Raising a lower bound a few operators at a time: 6 electrons in 5 orbitals of the molecule BFH₂S (SMILES FBS)

The molecule BFH₂S (SMILES FBS). Bond lengths in Å: B–S 1.77; S–H5 1.33. We keep 6 electrons in 5 atom-centred combinations of RHF/cc-pVDZ orbitals, and freeze the other 26. They are 1 = sp(B→S), 2 = sp(S→B), 3 = sp(S→H5), 4 = s(H5), 5 = p(S).

Let a_p and b_p remove an up and a down electron from orbital p, and E_pq = a_p†a_q + b_p†b_q. Then H = Σ h_pq E_pq + ½ Σ (pq|rs) (E_pq E_rs − δ_qr E_ps) is defined by these rounded integrals, with h_pq = h_qp and (pq|rs) = (qp|rs) = (rs|pq). Any others are set to zero. That can drop small repulsion integrals. With that and the rounding, this H is only a model of the active space. Energies are in millihartree.
h11 = −2084, h22 = −2707, h33 = −2634, h44 = −2198, h55 = −2397, h12 = −489, h13 = −65, h14 = 2, h23 = −203, h24 = −79, h34 = −376
(11|11) = 644, (11|22) = 428, (11|33) = 320, (11|44) = 249, (11|55) = 339, (22|22) = 629, (22|33) = 496, (22|44) = 327, (22|55) = 459, (33|33) = 599, (33|44) = 433, (33|55) = 441, (44|44) = 785, (44|55) = 311, (55|55) = 440
(12|12) = 18, (13|13) = 4, (15|15) = 15, (23|23) = 53, (24|24) = 4, (25|25) = 52, (34|34) = 17, (35|35) = 37, (45|45) = 4
(11|12) = 41, (11|13) = −8, (11|14) = −12, (11|23) = 19, (11|24) = 2, (22|12) = 41, (22|14) = −8, (22|23) = 26, (22|24) = 3, (22|34) = −3, (33|12) = 8, (33|13) = 7, (33|14) = −5, (33|23) = 34, (33|24) = 6, (33|34) = 25, (44|12) = 5, (44|13) = 9, (44|14) = −3, (44|23) = 36, (44|34) = 34, (55|12) = 16, (55|13) = 3, (55|14) = −4, (55|23) = 15, (55|24) = 3
(12|23) = 6, (15|25) = 11, (15|35) = 4, (23|24) = −3, (23|34) = 12, (25|35) = 16

E₀ is the lowest energy of this finite-basis H for 6 electrons with total spin 0. ⟨H⟩ is linear in the moments γ_pq = ⟨E_pq⟩ and Γ(pq|rs) = ⟨E_pq E_rs⟩ − δ_qr γ_ps, the spin-free one- and two-electron reduced density matrices (RDMs). As H is real, we can take the state to be real, with γ_pq = γ_qp and Γ(pq|rs) = Γ(rs|pq) = Γ(qp|sr). Minimizing ⟨H⟩ over all values of the moments that meet a chosen set of necessary conditions is a semidefinite program, and gives a lower bound (the variational 2-RDM method, or bootstrap).

Our operators are the excitations E_pq, the triplet excitations M_pq = √6 b_p†a_q, the singlet pairs S_pq = b_q a_p + b_p a_q, the triplet pairs T_pq = √6 a_q a_p, the hole pairs S† and T†, and c_p = √2 a_p and c†. The square roots only clear fractions. Averaging a state over all directions of its spin leaves γ and Γ unchanged, so we always do so, for trial states too. Then γ and Γ determine the averages of our operators' products. Normal ordering gives
⟨E_pq†E_rs⟩ = δ_pr γ_qs + Γ(qp|rs)
⟨M_pq†M_rs⟩ = 3δ_pr γ_qs − Γ(qp|rs) − 2Γ(qs|rp)
⟨T_pq†T_rs⟩ = Γ(pr|qs) − Γ(ps|qr)
For holes, add 2δ_pq w_rs + 2δ_rs w_pq − δ_ps w_rq − δ_rq w_ps to each Γ(pq|rs), where w = δ − γ.

The N-representability conditions that we impose are:
- Sum rules, two for the number of electrons and one for the total spin: Σ γ_pp = 6, Σ_r Γ(pq|rr) = 5γ_pq and Σ_r Γ(pr|rq) = −γ_pq.
- Box bounds: 0 ≤ γ_pp ≤ 2, 0 ≤ Γ(pp|qq) ≤ 4, and any other γ is within ±1 and Γ within ±2.
- ⟨A†A⟩ ≥ 0 for each single operator A above.
- The square O†O has ⟨O†O⟩ ≥ 0 for every real combination O of the operators in a chosen basis, so that their moment matrix ⟨A†B⟩ is positive semidefinite. It has a block for each type of operator, and the constant 1 counts as type E. Complete blocks give the P (S, T), Q (S†, T†) and G (E, M) conditions.

This H is small enough to diagonalize, so we do that first. To make a trial state, we take the main kets of the exact lowest state, and optimize and round their amplitudes. This trial state, which we don't normalize, gives an upper bound. In its kets, pq creates the singlet pair a_p†b_q† + a_q†b_p†, and pp creates a_p†b_p†.
ψ = 200|22 34 55⟩ + 186|12 34 55⟩ + 175|22 33 55⟩ + 168|12 33 55⟩ + 156|22 44 55⟩ + 137|12 44 55⟩ + 130|11 34 55⟩ + 125|11 33 55⟩ + 93|11 44 55⟩ − 11|13 22 55⟩ − 11|14 22 55⟩ − 8|24 33 55⟩ + 6|14 23 55⟩ − 6|14 33 55⟩ − 6|22 33 44⟩ − 6|33 44 55⟩ − 5|12 33 44⟩ − 4|11 22 33⟩ − 4|11 22 34⟩ − 4|11 22 55⟩ + 4|11 23 55⟩ + 4|11 24 55⟩ − 4|11 33 44⟩
Its energy is U ≈ −10062.447, and its correlation energy, counted from the determinant of its most occupied natural orbitals, is 20. The orbitals hold 0.82, 1.18, 1.08, 0.92 and 2.00 electrons. By the gap we mean U minus the lower bound, and by a gain or loss a rise or fall of the lower bound. We also solve with complete blocks beforehand, and use that bound and E₀ to judge our progress and decide when to stop.

We start from 47 operators, and add 9 by a quick search that, after each solve, takes the candidate with the highest estimated gain per operator. That gives this basis:
Complete blocks: c, c†
Block E: all but E13, E14, E15, E25, E35, E42, E45, E51, E52, E53 and E54
Block M: M11, M12, M13, M21, M22, M23, M33, M34, M43, M44, M55
Block S: S11, S12, S22, S33, S34, S44, S55
Block S†: all but S14†, S15†, S24†, S25†, S35† and S45†
Block T: T12, T34
Block T†: T12†, T34†
The bound is then −10068.65.

At each step we look for single operators or small groups that would rule out the current minimizer, and shortlist them, mainly by cheap estimates that use ψ. We try each candidate by solving again, and keep the one that raises the bound most per operator. Those that we show or work through are picked afterwards: the winner, and a sample that favours large gains and violations. Choices are made before rounding, and ties or very near ties are broken arbitrarily. Gains, losses and computed bounds follow from the rounded gaps, so a very small gain or loss shows as zero. Moments, matrix entries, weights and other diagnostics are each rounded from unrounded values, so they can disagree in the last digits, or show as zero when small. Numbers are computed in floating point unless they are called proved. Proved bounds are rounded outwards, and the windows between them come from the printed numbers, as do percentages. By the minimizer we mean the optimal moments, taken near their analytic centre if they aren't unique.

The dual solution is a certificate: it writes ⟨H⟩ as the bound plus nonnegative terms, such as weighted squares. A term's slack is its value in ψ, so the slacks add up to the gap and show where the bound, or ψ, falls short. In a tight certificate, an operator's square can therefore have a large weight only if the operator nearly annihilates ψ. A certificate's split into squares isn't unique, so squares that we quote in different places can come from different splits. If a square averages to −v at the minimizer, forcing it up to zero should raise the bound by about kv²/2, where k is its stiffness. A new operator often gains more than that, since it allows other squares too. One extra solve gives the stiffness of every square: 1/k = gᵀ(∇²Φ)⁻¹g, where g is the gradient of that average with respect to the independent moments, and Φ = −μ Σ log det is the interior-point solver's barrier, summed over the blocks and scalar inequalities, at the central path's point with μ = gap/200.

Step 1. The gap is 6.20. We try 27 candidates, and show 10.
Slack in each block or other part of the certificate, leaving out any that rounds to zero: E 2.5, M 1.0, S 0.2, S† 1.1, c 0.9, c† 0.5.
Terms with most slack, taking at most one from each block: the square of E44 + 0.55 E34 − 0.42 E43 − 1.12 + … with weight 143 has 1.1; the square of c1 − 0.81 c2 + 0.66 c4 − 0.58 c3 with weight 32 has 0.9.
(a) The minimizer has Γ(15|54) = −0.17 (0.03 in ψ; coefficient 0 in ⟨H⟩). For A = T15† and B = T45†,
⟨A†A⟩ = 6 − 3γ11 − 3γ55 + Γ(11|55) − Γ(15|51) = 0.00
⟨A†B⟩ = −3γ14 + Γ(14|55) − Γ(15|54) = 0.19, ⟨B†B⟩ = 6 − 3γ44 − 3γ55 + Γ(44|55) − Γ(45|54) = 0
So O = A − B has ⟨O†O⟩ = −0.38, against 0.001 in ψ.
Adding T15† and T45† would give the enlarged matrix the lowest eigenvalue −0.19, whose eigenvector's square has stiffness 80, which suggests a gain of 1.4. They gain 0.70, though neither helps alone.
(b) The minimizer has Γ(15|54) = −0.17 (0.03 in ψ; coefficient 0 in ⟨H⟩), γ11 = 0.82, γ55 = 1.997, Γ(11|44) = 0.74, Γ(14|41) = −0.40, Γ(14|55) = −0.10 and Γ(55|55) = 1.997. For O = M55 − 0.3 M41,
⟨O†O⟩ = [3γ55 − 3Γ(55|55)] + 0.09[3γ11 − 2Γ(11|44) − Γ(14|41)] + 0.6[Γ(14|55) + 2Γ(15|54)] = 0.000 + 0.124 − 0.264 = −0.140, against 0.12 in ψ.
Adding M41 would give eigenvalue −0.20 and stiffness 33, so we expect 0.66. It gains 1.85.
(c) The minimizer has Γ(12|14) = 0.08 (−0.01 in ψ; coefficient 0 in ⟨H⟩) and Γ(12|24) = 0.09 (0.02 in ψ; coefficient 0 in ⟨H⟩). For A = E14, B = E21, C = E22 and D = E24,
⟨A†A⟩ = γ44 + Γ(14|41) = 0.53
⟨A†B⟩ = Γ(12|14) = 0.08, ⟨B†B⟩ = γ11 + Γ(12|21) = 1.37
⟨A†C⟩ = Γ(14|22) = −0.11, ⟨B†C⟩ = γ12 + Γ(12|22) = 1.56, ⟨C†C⟩ = γ22 + Γ(22|22) = 1.81
⟨A†D⟩ = Γ(14|42) = −0.46, ⟨B†D⟩ = γ14 + Γ(12|24) = 0.05, ⟨C†D⟩ = γ24 + Γ(22|24) = 0.06, ⟨D†D⟩ = γ44 + Γ(24|42) = 0.40
So O = A − B + 0.9C + 0.9D has ⟨O†O⟩ = −0.30, against 0.049 in ψ.
Adding E14 would give eigenvalue −0.11 and stiffness 150, so we expect 0.91. It gains 2.30.
Gains from other candidates: E51 and E54 → 0.79; M14 → 1.69; M32 → 1.18; M42 → 1.34; S14 → 1.47; S15† and S45† → 0.88; T14† and T24† → 1.22.
We keep E14, which moves an electron from s(H5) to sp(B→S). The operator E14 + 1.2 E24 puts an electron into the bonding combination of sp(B→S) and sp(S→B), φ1 + 1.2φ2 (where φ_p is orbital p), which already holds 1.99 electrons. So its square averages to only 0.012 in ψ, against 0.54 for E14 alone. The new certificate has E14 in the square of E24 + 0.97 E14 + 0.4 E22 − 0.99 + …, with weight 48.

Step 2. The gap is 3.90. We try 24 candidates.
Terms with most slack: the square of E44 + 0.49 E34 − 0.38 E43 − 0.57 + … with weight 168 has 1.0; the square of M43 + 0.8 M33 + 0.66 M23 + 0.54 M13 + … with weight 47 has 0.5.
The off-diagonal moments that lower the minimizer's energy most, relative to ψ, are γ13 = 0.000 (−0.015 in ψ; coefficient −130 in ⟨H⟩), Γ(23|44) = 0.008 (0.024 in ψ; coefficient 72 in ⟨H⟩) and Γ(25|53) = −0.066 (−0.035 in ψ; coefficient 32 in ⟨H⟩).
As a check, we then solve for each operator not yet in block E, with these gains: E13 → 1.10; E15 → 0.00; E25 → 0.00; E35 → 0.00; E42 → 1.06; E45 → 0.00; E51 → 0.00; E52 → 0.00; E53 → 0.00; E54 → 0.00.
And for each not yet in block M: M14 → 0.70; M15 → 0.00; M24 → 0.65; M25 → 0.00; M31 → 0.49; M32 → 0.30; M35 → 0.00; M41 → 0.47; M42 → 0.49; M45 → 0.00; M51 → 0.00; M52 → 0.00; M53 → 0.00; M54 → 0.00.
And for each not yet in block S: S13 → 0.04; S14 → 0.56; S15 → 0.00; S23 → 0.26; S24 → 0.00; S25 → 0.00; S35 → 0.00; S45 → 0.00.
And for each not yet in block T†: T13† → 0.03; T14† → 0.00; T15† → 0.00; T23† → 0.02; T24† → 0.26; T25† → 0.00; T35† → 0.00; T45† → 0.00.
The best of these is also the best of our candidates. We keep E13, which moves an electron from sp(S→H5) to sp(B→S). The operator E13 + 1.2 E23 puts an electron into the bonding combination of sp(B→S) and sp(S→B), φ1 + 1.2φ2, which already holds 1.99 electrons. So its square averages to only 0.013 in ψ, against 0.65 for E13 alone. The new certificate has E13 in the square of E23 − 0.86 E24 + 0.72 E13 − 0.65 E14 + …, with weight 33.

Step 3. The gap is 2.796. We try 24 candidates, and show 10.
Terms with most slack: the square of E14 + 0.84 E11 − 0.8 E44 + 0.6 E22 + … with weight 48 has 0.8; the square of M33 + 0.92 M43 + 0.5 M23 − 0.49 M11 + … with weight 53 has 0.32.
(a) The minimizer has γ24 = 0.020 (0.010 in ψ; coefficient −158 in ⟨H⟩) and Γ(25|54) = 0.018 (−0.010 in ψ; coefficient 0 in ⟨H⟩). For A = T25† and B = T45†,
⟨A†A⟩ = 6 − 3γ22 − 3γ55 + Γ(22|55) − Γ(25|52) = 0.002
⟨A†B⟩ = −3γ24 + Γ(24|55) − Γ(25|54) = −0.031, ⟨B†B⟩ = 6 − 3γ44 − 3γ55 + Γ(44|55) − Γ(45|54) = 0.001
So O = A + B has ⟨O†O⟩ = −0.059, against 0.0010 in ψ.
Adding T25† and T45† would give eigenvalue −0.030 and stiffness 200, so we expect 0.090. They gain 0.093, though neither helps alone.
(b) The minimizer has Γ(12|42) = 0.035 (0.007 in ψ; coefficient 0 in ⟨H⟩) and Γ(12|41) = −0.058 (−0.042 in ψ; coefficient 0 in ⟨H⟩). For A = E41, B = E21, C = E42 and D = E22,
⟨A†A⟩ = γ11 + Γ(14|41) = 0.431
⟨A†B⟩ = Γ(12|41) = −0.058, ⟨B†B⟩ = γ11 + Γ(12|21) = 1.369
⟨A†C⟩ = γ12 + Γ(14|42) = 0.523, ⟨B†C⟩ = Γ(12|42) = 0.035, ⟨C†C⟩ = γ22 + Γ(24|42) = 0.648
⟨A†D⟩ = Γ(14|22) = −0.049, ⟨B†D⟩ = γ12 + Γ(12|22) = 1.560, ⟨C†D⟩ = Γ(22|24) = −0.005, ⟨D†D⟩ = γ22 + Γ(22|22) = 1.810
So O = A + 0.8B − 0.8C − 0.7D has ⟨O†O⟩ = −0.050, against 0.029 in ψ.
Adding E42 would give eigenvalue −0.033 and stiffness 110, so we expect 0.060. It gains 0.923.
Gains from other candidates: E52 and E54 → 0.126; M24 → 0.499; S14 and S24 → 0.507; S23 → 0.248; S24 → 0.076; S14† → 0.166; T14 → 0.100; T14 and T23 → 0.262.
We keep E42, which moves an electron from sp(S→B) to s(H5). The operator E42 − 1.2 E41 takes an electron from the antibonding combination of sp(S→B) and sp(B→S), φ2 − 1.2φ1, which holds only 0.010 electrons. So its square averages to only 0.017 in ψ, against 0.65 for E42 alone. The new certificate has E42 in the square of E22 + 0.97 E11 − 0.88 E41 + 0.68 E42 − 0.66 E44 − 0.6 + …, with weight 39, and its cross terms with E42 supply −67 of the coefficient −158 of γ24 in ⟨H⟩.

Step 4. The gap is 1.873. We try 22 candidates, and show 9.
Slack by part: E 1.14, M 0.36, S 0.05, S† 0.32.
Terms with most slack: the square of E22 + 0.96 E11 + 0.94 E14 − 0.83 E33 + … with weight 46 has 0.56; the square of S55† + 0.31 S33† + 0.26 S12† + 0.25 S34† + … with weight 127 has 0.23; the square of M22 + 0.7 M11 − 0.54 M33 − 0.53 M43 + … with weight 64 has 0.21.
(a) The minimizer has Γ(25|53) = −0.047 (−0.035 in ψ; coefficient 32 in ⟨H⟩) and Γ(25|54) = −0.003 (−0.010 in ψ; coefficient 0 in ⟨H⟩). For A = M55, B = M23 and C = M24,
⟨A†A⟩ = 3γ55 − 3Γ(55|55) = 0.001
⟨A†B⟩ = −Γ(23|55) − 2Γ(25|53) = 0.026, ⟨B†B⟩ = 3γ33 − 2Γ(22|33) − Γ(23|32) = 1.37
⟨A†C⟩ = −Γ(24|55) − 2Γ(25|54) = −0.023, ⟨B†C⟩ = 3γ34 − 2Γ(22|34) − Γ(23|42) = 1.197, ⟨C†C⟩ = 3γ44 − 2Γ(22|44) − Γ(24|42) = 1.09
So O = A − 0.5B + 0.5C has ⟨O†O⟩ = −0.032, against 0.015 in ψ.
Adding M24 would give eigenvalue −0.037 and stiffness 410, so we expect 0.28. It gains 0.401.
(b) The minimizer has Γ(33|44) = 0.595 (0.590 in ψ). For A = M55, B = M34, C = M43 and D = M41,
⟨A†A⟩ = 3γ55 − 3Γ(55|55) = 0.0007
⟨A†B⟩ = −Γ(34|55) − 2Γ(35|54) = −0.0009, ⟨B†B⟩ = 3γ44 − 2Γ(33|44) − Γ(34|43) = 0.9931
⟨A†C⟩ = −Γ(34|55) − 2Γ(35|54) = −0.0009, ⟨B†C⟩ = −3Γ(34|34) = −1.1950, ⟨C†C⟩ = 3γ33 − 2Γ(33|44) − Γ(34|43) = 1.451
⟨A†D⟩ = −Γ(14|55) − 2Γ(15|54) = 0.031, ⟨B†D⟩ = −3Γ(14|34) = 0.043, ⟨C†D⟩ = 3γ13 − 2Γ(13|44) − Γ(14|43) = 0.023, ⟨D†D⟩ = 3γ11 − 2Γ(11|44) − Γ(14|41) = 1.37
So O = A + 0.37B + 0.3C − 0.04D has ⟨O†O⟩ = −0.0014, against 0.0026 in ψ.
Adding M41 would give eigenvalue −0.0024 and stiffness 7200, so we expect 0.021. It gains 0.064.
Gains from other candidates: E51 and E53 → 0.275; E52 and E53 → 0.323; M14 → 0.385; M32 → 0.085; S13 and S23 → 0.289; S14 → 0.111; S14† → 0.195.
We keep M24, which moves an electron from s(H5) to sp(S→B) and flips its spin. The operator M24 − 0.9 M23 takes an electron from the antibonding combination of s(H5) and sp(S→H5), φ4 − 0.9φ3, which holds only 0.019 electrons. So its square averages to only 0.042 in ψ, against 1.1 for M24 alone. The new certificate has M24 in the square of M22 + 0.73 M33 − 0.47 M21 − 0.1 M24 + …, with weight 115, and its cross terms with M24 supply −68 of the coefficient −158 of γ24 in ⟨H⟩.

Step 5. The gap is 1.472. We try 22 candidates, and show 9.
(a) The minimizer has Γ(15|54) = 0.029 (0.034 in ψ; coefficient 0 in ⟨H⟩) and Γ(25|54) = −0.017 (−0.010 in ψ; coefficient 0 in ⟨H⟩). For A = M55, B = M14, C = M24 and D = M13,
⟨A†A⟩ = 3γ55 − 3Γ(55|55) = 0.0003
⟨A†B⟩ = −Γ(14|55) − 2Γ(15|54) = 0.0103, ⟨B†B⟩ = 3γ44 − 2Γ(11|44) − Γ(14|41) = 1.680
⟨A†C⟩ = −Γ(24|55) − 2Γ(25|54) = 0.0044, ⟨B†C⟩ = −2Γ(12|44) − Γ(14|42) = −1.339, ⟨C†C⟩ = 3γ44 − 2Γ(22|44) − Γ(24|42) = 1.087
⟨A†D⟩ = −Γ(13|55) − 2Γ(15|53) = −0.008, ⟨B†D⟩ = 3γ34 − 2Γ(11|34) − Γ(13|41) = 1.734, ⟨C†D⟩ = −2Γ(12|43) − Γ(13|42) = −1.376, ⟨D†D⟩ = 3γ33 − 2Γ(11|33) − Γ(13|31) = 1.86
So O = A − 0.5B − 0.4C + 0.2D has ⟨O†O⟩ = −0.011, against 0.0062 in ψ.
Adding M14 would give eigenvalue −0.012 and stiffness 1000, so we expect 0.072. It gains 0.106.
(b) The minimizer has Γ(15|54) = 0.029 (0.034 in ψ; coefficient 0 in ⟨H⟩) and Γ(15|53) = 0.020 (0.015 in ψ; coefficient 8 in ⟨H⟩). For A = T15†, B = T35† and C = T45†,
⟨A†A⟩ = 6 − 3γ11 − 3γ55 + Γ(11|55) − Γ(15|51) = 0.002
⟨A†B⟩ = −3γ13 + Γ(13|55) − Γ(15|53) = −0.007, ⟨B†B⟩ = 6 − 3γ33 − 3γ55 + Γ(33|55) − Γ(35|53) = 0.001
⟨A†C⟩ = −3γ14 + Γ(14|55) − Γ(15|54) = 0.008, ⟨B†C⟩ = −3γ34 + Γ(34|55) − Γ(35|54) = 0.002, ⟨C†C⟩ = 6 − 3γ44 − 3γ55 + Γ(44|55) − Γ(45|54) = 0.002
So O = A + 0.8B − 0.8C has ⟨O†O⟩ = −0.023, against 0.0016 in ψ.
Adding T15†, T35† and T45† would give eigenvalue −0.010 and stiffness 4600, so we expect 0.23. They gain 0.156, though none of them helps alone.
Gains from other candidates: M14, M31 and M32 → 0.216; M32 → 0.054; S13 → 0.028; S14 → 0.002; S23 → 0.037; S14† → 0.022; S24† → 0.062.
We keep M14, which moves an electron from s(H5) to sp(B→S) and flips its spin. The operator M14 + 1.2 M24 puts an electron into the bonding combination of sp(B→S) and sp(S→B), φ1 + 1.2φ2, which already holds 1.99 electrons. So its square averages to only 0.028 in ψ, against 1.7 for M14 alone. The new certificate has M14 in the square of M33 + 0.69 M21 + 0.65 M44 + 0.45 M11 + 0.22 M24 + 0.17 M14 + …, with weight 34, and its cross terms with M14 supply −16 of the coefficient −24 of Γ(11|14) in ⟨H⟩.

Step 6. The gap is 1.366. We try 22 candidates, and show 11.
(a) For A = T34† and B = T24†,
⟨A†A⟩ = 6 − 3γ33 − 3γ44 + Γ(33|44) − Γ(34|43) = 0.00328
⟨A†B⟩ = −3γ23 + Γ(23|44) − Γ(24|43) = −0.0728, ⟨B†B⟩ = 6 − 3γ22 − 3γ44 + Γ(22|44) − Γ(24|42) = 1.32
So O = A + 0.05B has ⟨O†O⟩ = −0.00070, against 0.0011 in ψ.
Adding T24† would give eigenvalue −0.0012 and stiffness 79000, so we expect 0.057. It gains 0.054.
(b) The minimizer has Γ(13|24) = 0.0133 (0.0101 in ψ; coefficient 0 in ⟨H⟩). For A = T34†, B = T12†, C = T24† and D = T13†,
⟨A†A⟩ = 6 − 3γ33 − 3γ44 + Γ(33|44) − Γ(34|43) = 0.0033
⟨A†B⟩ = Γ(13|24) − Γ(14|23) = 0.0022, ⟨B†B⟩ = 6 − 3γ11 − 3γ22 + Γ(11|22) − Γ(12|21) = 0.0015
⟨A†C⟩ = −3γ23 + Γ(23|44) − Γ(24|43) = −0.0728, ⟨B†C⟩ = 3γ14 + Γ(12|24) − Γ(14|22) = −0.0215, ⟨C†C⟩ = 6 − 3γ22 − 3γ44 + Γ(22|44) − Γ(24|42) = 1.323
⟨A†D⟩ = 3γ14 + Γ(13|34) − Γ(14|33) = −0.0772, ⟨B†D⟩ = −3γ23 + Γ(11|23) − Γ(12|31) = −0.0321, ⟨C†D⟩ = Γ(12|34) − Γ(14|32) = 1.447, ⟨D†D⟩ = 6 − 3γ11 − 3γ33 + Γ(11|33) − Γ(13|31) = 1.636
So O = A − 0.8B + 0.2C − 0.16D has ⟨O†O⟩ = −0.0028, against 0.00038 in ψ.
Adding T13† and T24† would give eigenvalue −0.0019 and stiffness 72000, so we expect 0.13. They gain 0.144, and separately they gain 0.023 and 0.054.
Gains from other candidates: E35, E51 and E54 → 0.010; M31 → 0.047; M32 → 0.059; M41 → 0.050; M42 → 0.053; S13 → 0.056; S23 → 0.036; S14† → 0.003; S24† → 0.009.
We keep T13† and T24†.

Step 7. The gap is 1.222. We try 22 candidates, and show 7.
Slack by part: E 0.74, M 0.18, S 0.04, S† 0.18, T† 0.08.
Off the diagonal, the energy is lowered most by γ24 = 0.0134 (0.0101 in ψ; coefficient −158 in ⟨H⟩), Γ(25|25) = −0.014 (−0.007 in ψ; coefficient 52 in ⟨H⟩) and Γ(23|32) = −0.648 (−0.644 in ψ; coefficient 53 in ⟨H⟩).
add | lowest eigenvector of the enlarged matrix | eigenvalue −v | eigenvector's square in ψ | k | kv²/2 | gain
M31, M32 | 0.5 M33 + 0.4 M43 − 0.4 M34 − 0.3 M31 + … | −0.0052 | 0.0023 | 4000 | 0.054 | 0.131
M41 | 0.6 M43 − 0.4 M44 − 0.3 M13 − 0.05 M41 + … | −0.0028 | 0.0011 | 9900 | 0.039 | 0.075
S14† | 0.8 S55† − 0.4 S14† − 0.3 S13† + 0.3 S44† + … | −0.0079 | 0.0039 | 0.0018 | <0.001 | 0.010
S24† | 0.8 S55† + 0.4 S24† + 0.3 S44† + 0.3 S23† + … | −0.0053 | 0.0028 | 0.0020 | <0.001 | 0.008
T14† | 0.7 T12† + 0.6 T34† + 0.2 T14† + 0.1 T24† + … | −0.0015 | 0.0017 | 47000 | 0.053 | 0.068
T15†, T25†, T35† | 0.6 T35† + 0.6 T15† − 0.4 T25† | −0.0032 | 0.00094 | 5800 | 0.030 | 0.033
T15†, T35† | 0.7 T35† + 0.7 T15† | −0.0021 | 0.00055 | 6300 | 0.014 | 0.012
We keep M41, which moves an electron from sp(B→S) to s(H5) and flips its spin.

Step 8. The gap is 1.147. We try 22 candidates.
Terms with most slack: the square of E44 − 0.85 E14 + 0.85 E32 − 2.13 + … with weight 36 has 0.36; the square of S55† + 0.14 S22† + 0.14 S12† + 0.08 S33† + … with weight 175 has 0.14; the square of T34† + 0.7 T12† + 0.06 T13† with weight 40 has 0.13.
As a check, we then solve for each operator not yet in block M, with these gains: M15 → 0.000; M25 → 0.000; M31 → 0.054; M32 → 0.034; M35 → 0.000; M42 → 0.048; M45 → 0.000; M51 → 0.000; M52 → 0.000; M53 → 0.000; M54 → 0.000.
And for each not yet in block S: S13 → 0.051; S14 → 0.000; S15 → 0.000; S23 → 0.031; S24 → 0.000; S25 → 0.000; S35 → 0.000; S45 → 0.000.
And for each not yet in block S†: S14† → 0.007; S15† → 0.000; S24† → 0.010; S25† → 0.000; S35† → 0.000; S45† → 0.000.
And for each not yet in block T†: T14† → 0.076; T15† → 0.000; T23† → 0.058; T25† → 0.000; T35† → 0.000; T45† → 0.000.
The best of these is also the best of our candidates. We keep T14†, which puts a triplet pair into sp(B→S) and s(H5).

Step 9. The gap is 1.071. We try 22 candidates, and show 8.
add | eigenvector | −v | in ψ | k | kv²/2 | gain
M31 | 0.6 M11 − 0.4 M55 − 0.4 M33 + 0.2 M31 + … | −0.0020 | 0.0019 | 9100 | 0.018 | 0.031
M31, M32 | 0.5 M11 + 0.4 M34 + 0.4 M31 − 0.4 M33 + … | −0.0040 | 0.0031 | 4100 | 0.033 | 0.062
S13 | 0.6 S34 + 0.5 S12 − 0.5 S33 + 0.08 S13 + … | −0.0019 | 0.00056 | 33000 | 0.060 | 0.061
S24† | 0.8 S55† + 0.4 S24† + 0.4 S23† + 0.3 S44† + … | −0.0046 | 0.0025 | 0.0019 | <0.001 | 0.008
T13, T14, T23 | 0.8 T34 + 0.6 T12 + 0.2 T23 − 0.2 T14 + … | −0.0014 | 0.0038 | 19000 | 0.019 | 0.022
T14, T23 | 0.8 T34 + 0.6 T12 − 0.2 T14 + 0.1 T23 | −0.0012 | 0.0038 | 22000 | 0.016 | 0.016
T15†, T35† | 0.7 T15† + 0.7 T35† | −0.0036 | 0.00055 | 11000 | 0.071 | 0.068
T25†, T45† | 0.7 T25† + 0.7 T45† | −0.0020 | 0.00052 | 11000 | 0.022 | 0.019
We keep S13, which takes a singlet pair from sp(B→S) and sp(S→H5). The new certificate has S13 in the square of S34 + 0.93 S12 − 0.74 S11 + 0.09 S13 + …, with weight 20, and its cross terms with S13 supply −5.5 of the coefficient −16 of Γ(11|13) in ⟨H⟩.

With 10 operators added, the bound is −10063.457 and the gap is 1.010. We stop here, because little is left to gain in this way.

To judge what completing one block would gain, we can add up kv²/2 over the negative eigenvectors that it would have at the last minimizer:
block | lowest eigenvalue | Σ kv²/2 | gain
E | −0.0035 | <0.001 | 0.088
M | −0.0062 | 0.046 | 0.137
S | −0.0026 | <0.001 | 0.037
S† | −0.0067 | 0.006 | 0.070
T | −0.00091 | 0.009 | 0.010
T† | −0.0054 | 0.092 | 0.113
Completing every block, which gives all of P, Q and G, would leave a gap of 0.729. Adding the T1 and T2 conditions as well, ⟨O†O + OO†⟩ ≥ 0 for every cubic O, would leave 0.093.

The sum-of-squares certificate for the conditions that we chose, rounded to rational numbers and verified in exact arithmetic, proves E₀ ≥ −10063.458. These are some of its main squares:
weight | operator | slack
296 | E44 + 0.53 E34 − 0.43 E43 − 0.82 + … | 0.13
194 | E11 + 0.67 E21 − 0.43 E12 − 0.61 + … | 0.10
179 | M22 + 0.78 M11 + 0.76 M33 + 0.71 M44 + … | 0.05
139 | E22 − 0.51 E21 + 0.36 E12 − 1.04 + … | 0.18
57 | S12† + 0.6 S22† + 0.53 S11† + 0.22 S34† + … | 0.01
38 | M44 + 0.79 M11 + 0.7 M21 − 0.58 M43 + … | 0.03
To see why E11 and E12 go together, note that E11|11 34 55⟩ = E12|12 34 55⟩. These kets have amplitudes 130 and 186 in ψ, so they cancel in E11 − 0.7 E12. Its square averages to 0.034 in ψ, against 1.1 for E11 alone.

With the trial state, we have proved −10063.458 ≤ E₀ ≤ −10062.447, a window of 1.011, or 5.1% of ψ's correlation energy. Our earlier diagonalization gave E₀ ≈ −10062.540, so the lower bound is off by 0.918 and the upper by 0.093.